Two-sided bounds on the ionization energies of trans-HGeOH

HGeOH is a chain H–Ge–O–H′ with dihedral angle τ (0° is cis), with z pointing from Ge to O and H in the yz plane on the +y side. It has Ge–H = 1.61 Å, Ge–O = 1.80 Å, O–H′ = 0.97 Å, ∠HGeO = 93°, ∠H′OGe = 111° and τ = 180°. Ĥ is the Coulomb Hamiltonian of 8 electrons (34 more are frozen) in 8 orbitals: 14a′² 15a′² 5a″² 16a′² of Hartree–Fock (RHF) in cc-pVDZ, and the 4 virtual combinations closest to the STO-3G space. Its rounded integrals define a finite-basis problem, not the continuum one. Energies are in eV, with totals counted from E(RHF) = −2151.354 Eh. The Fock levels are 14a′ −16.00 (64% on O), 15a′ −13.63 (41% on O), 5a″ −13.45 (92% on O), 16a′ −9.18 (70% on Ge), 6a″ 3.23 (92% on Ge), 17a′ 8.95 (72% on Ge), 18a′ 11.55 (53% on Ge) and 19a′ 16.24 (54% on H′). Percentages are uncertified weights of orbitals on atoms and, below, of vectors in excitations i → a of the RHF determinant (only the largest are listed).

ψ is the lowest of 924 ¹A′ states (in Cs). Bound the vertical ionization energies I₁ ≤ I₂ ≤ …, counted within each symmetry, to ²A′ and ²A″ states of HGeOH⁺ in the same orbitals, with trial spaces of up to n + 1 holes and n particles (1h, 2h1p, …) and sharp floors under higher levels. Bounds are rounded outwards. Widths are taken from the printed bounds; other table entries, intermediate steps and diagnostics use unrounded values.

As exceptions, the intervals for I + ε and comparisons between bounds come from the printed numbers. In the tables, the Ritz value θ₁ is an upper bound, and so is rounded up.

A converged Temple bound fixes ψ's energy at −1.1355. Counted from there, Ritz values θ_j are upper bounds on I_j. Let W be the Gram matrix of their residuals, with W₁₁ = σ₁². Let β_m be level m + 1, rounded down after an untimed diagonalization and proved by a Cholesky factorization, so that I_(m+1) ≥ β_m. If θ_m < β_m, the eigenvalues of the m×m matrix θ_j δ_jk − W_jk/√((β_m − θ_j)(β_m − θ_k)) are lower bounds on I₁ to I_m (Lehmann; Temple for m = 1).

²A′ has 1204 states, beginning with 93% 16a′ hole, 76% 15a′ hole, 48% 14a′ hole and 54% 5a″ 16a′ → 6a″, and β₁ = 12.71, β₂ = 14.70 and β₃ = 15.34. The bare 16a′ hole has θ = 9.179 + 1.136, and 32% of its variance is from 2h1p terms; its largest part is 9.6% 15a′ 5a″ 16a′ → 6a″ 17a′. At 3h2p, θ₁ = 8.938, θ₂ = 12.798, W₁₁ = 2.519, W₂₂ = 4.069 and |W₁₂| = 0.2517. Temple gives I₁ ≥ 8.938 − 2.519/(12.71 − 8.938) ≈ 8.27. For m = 2 the diagonal is 8.938 − 2.519/5.762 = 8.50 and 12.798 − 4.069/1.902 = 10.66, and the coupling 0.2517/√(5.762×1.902) = 0.0760, so I₁ ≥ 8.49 and I₂ ≥ 10.66.
space | size | ms | θ₁ | σ₁ | I₁ ≥ (m = 1) | I₁ ≥ (m = 2) | I₁ ≥ (m = 3) | I₂ without β₁ | I₃ without β₂
1h | 3 | 5 | 10.32 | 6.06 | −5.04 | – | – | ≤ 14.77 | ≤ 17.14
2h1p | 39 | 5 | 9.74 | 5.18 | 0.71 | −4.62 | – | [4.80, 13.50] | ≤ 15.63
3h2p | 215 | 9 | 8.94 | 1.59 | 8.27 | 8.49 | 2.89 | [10.66, 12.80] | [11.32, 14.85]
4h3p | 602 | 40 | 8.91 | 0.808 | 8.73 | 8.78 | 8.79 | [12.46, 12.73] | [13.09, 14.73]
5h4p | 989 | 120 | 8.8935 | 0.190 | 8.8839 | 8.8872 | 8.8878 | [12.696, 12.712] | [14.60, 14.71]
6h5p | 1165 | 180 | 8.8931 | 0.0312 | 8.8928 | 8.8929 | 8.8929 | [12.7109, 12.7114] | [14.6993, 14.7033]
At 5h4p, m = 3 is 1.7 times as tight as Temple. At 3h2p, m = 3 is 9.0 times looser than Temple.

²A″ has 1148 states, beginning with 87% 5a″ hole, 85% 16a′² → 6a″, 77% 15a′ 16a′ → 6a″ and 57% 15a′ 16a′ → 6a″, and β₁ = 13.26, β₂ = 16.16 and β₃ = 17.82. The bare 5a″ hole has θ = 13.448 + 1.136, and 62% of its variance is from 2h1p terms; its largest part is 15% 15a′ 5a″ → 17a′. At 3h2p, Temple gives I₁ ≥ 11.870 − 2.245²/(13.26 − 11.870) ≈ 8.24.
space | size | ms | θ₁ | σ₁ | I₁ ≥ (m = 1) | I₁ ≥ (m = 2) | I₁ ≥ (m = 3)
1h | 1 | 2 | 14.59 | 8.66 | – | – | –
2h1p | 29 | 4 | 12.44 | 4.35 | −10.40 | −4.35 | −228
3h2p | 197 | 7 | 11.87 | 2.25 | 8.24 | 8.61 | 9.52
4h3p | 574 | 27 | 11.775 | 0.701 | 11.443 | 11.662 | 11.692
5h4p | 951 | 100 | 11.7665 | 0.238 | 11.7286 | 11.7535 | 11.7570
6h5p | 1119 | 160 | 11.7658 | 0.0317 | 11.7650 | 11.7655 | 11.7655
At 4h3p, m = 3 is 4.0 times as tight as Temple.

The best bounds, including those from β, compare with Koopmans' theorem (ε is the Fock level, as rounded) as follows, for the distinct tabulated levels enclosed to within 2 eV:
state | largest part | I | width/I | Koopmans' −ε | I + ε
1 ²A′ | 93% 16a′ hole | [8.8929, 8.8931] | 0.0022% | 9.18 | [−0.2871, −0.2869]
1 ²A″ | 87% 5a″ hole | [11.7655, 11.7658] | 0.0025% | 13.45 | [−1.6845, −1.6842]
2 ²A′ | 76% 15a′ hole | [12.7109, 12.7114] | 0.0039% | 13.63 | [−0.9191, −0.9186]
3 ²A′ | 48% 14a′ hole | [14.70, 14.7033] | 0.022% | – | –